Ground state of 34 particles with the inverse-cube repulsion 1/r³ in a hard-walled disc

34 identical classical particles are confined to the disc ρ ≤ 1 in 2 dimensions. Each of the 561 pairs adds v = 1/r³, with r the straight-line distance. Enclose the lowest energy E₀ over all configurations.

Bounds are rounded outwards (lower ones down, upper ones up). Gaps come from the printed bounds.

The tangent in r² at r = 1.44 gives v ≥ 0.83724 − 0.24226r² (rounded outwards). All points lie in a ball of squared radius 1, so Σ_pairs r² ≤ 1156, and E₀ ≥ 189. A regular 34-gon at ρ = 1 has the distances 0.185, 0.367, 0.547, 0.722, 0.891, 1.053, 1.205, 1.347, 1.478, 1.596, 1.7, 1.79, 1.865, 1.924, 1.966, 1.991, 2. Unrounded, they give v = 159.13, 20.148, 6.0990, 2.6517, 1.4115, 0.85681, 0.57115, 0.40881, 0.30971, 0.24596, 0.20339, 0.17426, 0.15417, 0.14048, 0.13161, 0.12661, 0.12500, so E₀ ≤ 6557.

The best of 600 numerical descents (one mirror line), with its particles grouped by ρ, and with distances and energies from the unrounded positions:
particles | ρ | azimuths φ (°) | nearest r | Σv within
4 | 0.267 | 2 92 182 272 | 0.378 | 87.02
11 | 0.61 to 0.66 | 15 47 80 113 146 178 211 244 276 309 342 | 0.35 to 0.36 | 296.84
19 | 1 | 0 19 38 57 76 95 114 133 151 170 190 208 227 246 265 284 303 322 341 | 0.328 | 652.62
Pairs between rows add 261.08 (1 with 2), 89.73 (1 with 3), 651.59 (2 with 3). The total, verified and rounded up, gives E₀ ≤ 2038.9.

Let K(x, x′) = Σ_m K_m(ρ, ρ′) cos m(φ − φ′). If each K_m is a positive semidefinite form in a few functions of ρ, then Σ_ij K, with i = j included, is a sum of squares. Subtracting it and sharing the one-body terms among the pairs gives E₀ ≥ 561 min [v − 2K(x, x′) + W(x) + W(x′)] with W = −K(x, x)/33. With functions adapted to the trial configuration above, a semidefinite program picks K at sampled positions, and the minimum is then bounded rigorously on small cells that cover all positions. Its dual, the relaxed optimum, is a pair distribution that no configuration need have. The table gives its (uncertified) particle count and mean ρ in zones cut midway between the rows above. Gaps are relative to 34a|v′(a)| = 2864, with a = 0.329 the median nearest distance.
functions for m = 0, 1, … | relaxed optimum | lower bound | gap | seconds
4 2 2 2 1 1 | 3.29 at 0.31, 1.96 at 0.57, 28.75 at 1 | 1011 | 36% | 9.3
5 3 3 3 2 2 1 1 1 | 1.87 at 0.18, 7.86 at 0.55, 24.27 at 1 | 1525 | 18% | 11
7 5 5 4 4 3 3 2 2 2 1 1 1 1 | 3.65 at 0.26, 9.89 at 0.62, 20.46 at 1 | 1951.9 | 3.0% | 12
9 7 7 7 6 6 5 5 4 4 3 3 3 2 2 2 1 1 1 1 | 4.32 at 0.28, 10.57 at 0.64, 19.11 at 1 | 2029.7 | 0.32% | 34
11 9 9 8 8 8 7 7 6 6 5 5 4 4 4 3 3 3 2 2 2 1 1 1 1 1 | 4.25 at 0.28, 10.56 at 0.64, 19.19 at 1 | 2031.7 | 0.25% | 47

A harmonic costs nothing on a thin ring where its own sum vanishes. On the trial's largest row, the unrounded angles give Σ_ij cos m(φ − φ′) = 0.0004, 2×10⁻⁷, 7×10⁻⁶, 0.01, 2×10⁻⁶, 8×10⁻⁹, 0.003, 0.01, 8×10⁻⁶, 3×10⁻⁷, 0.02, 0.01, 4×10⁻⁶, 8×10⁻⁵ for m = 1 to 14. Of the best kernel's gap of 7.2 (with shares from unrounded values), 21% is the trial's Σ_ij K, led by m = 0 (13%). Passing from sampled positions to whole cells loses 58%, and the rest is pairs above the minimum.

The number n of particles with ρ < 0.4375 is 4 in the trial and 4.25 in the best kernel's relaxed optimum. Once n is fixed, pairs with two, one or no particles there can have separate minima. For n = 4 a new kernel gives 6 × 2.6618 + 120 × 3.545 + 435 × 3.659 ≥ 2033.0. One more kernel is made for n = 0 to 3 together and one for n = 5 to 34 together (120 s in all), and each n takes the best bound from any kernel, the earlier ones included:
n | E, at least
0 to 1 | 2074.6
2 | 2063.4
3 | 2047.5
4 | 2033.0
5 | 2036.6
6 | 2048.8
7 to 34 | 2060.7
Bounds above 2038.9 rule out all but n = 4 and 5 for a ground state. In all, 2033.0 ≤ E₀ ≤ 2038.9, a gap of 0.21% against the tangent's 65%.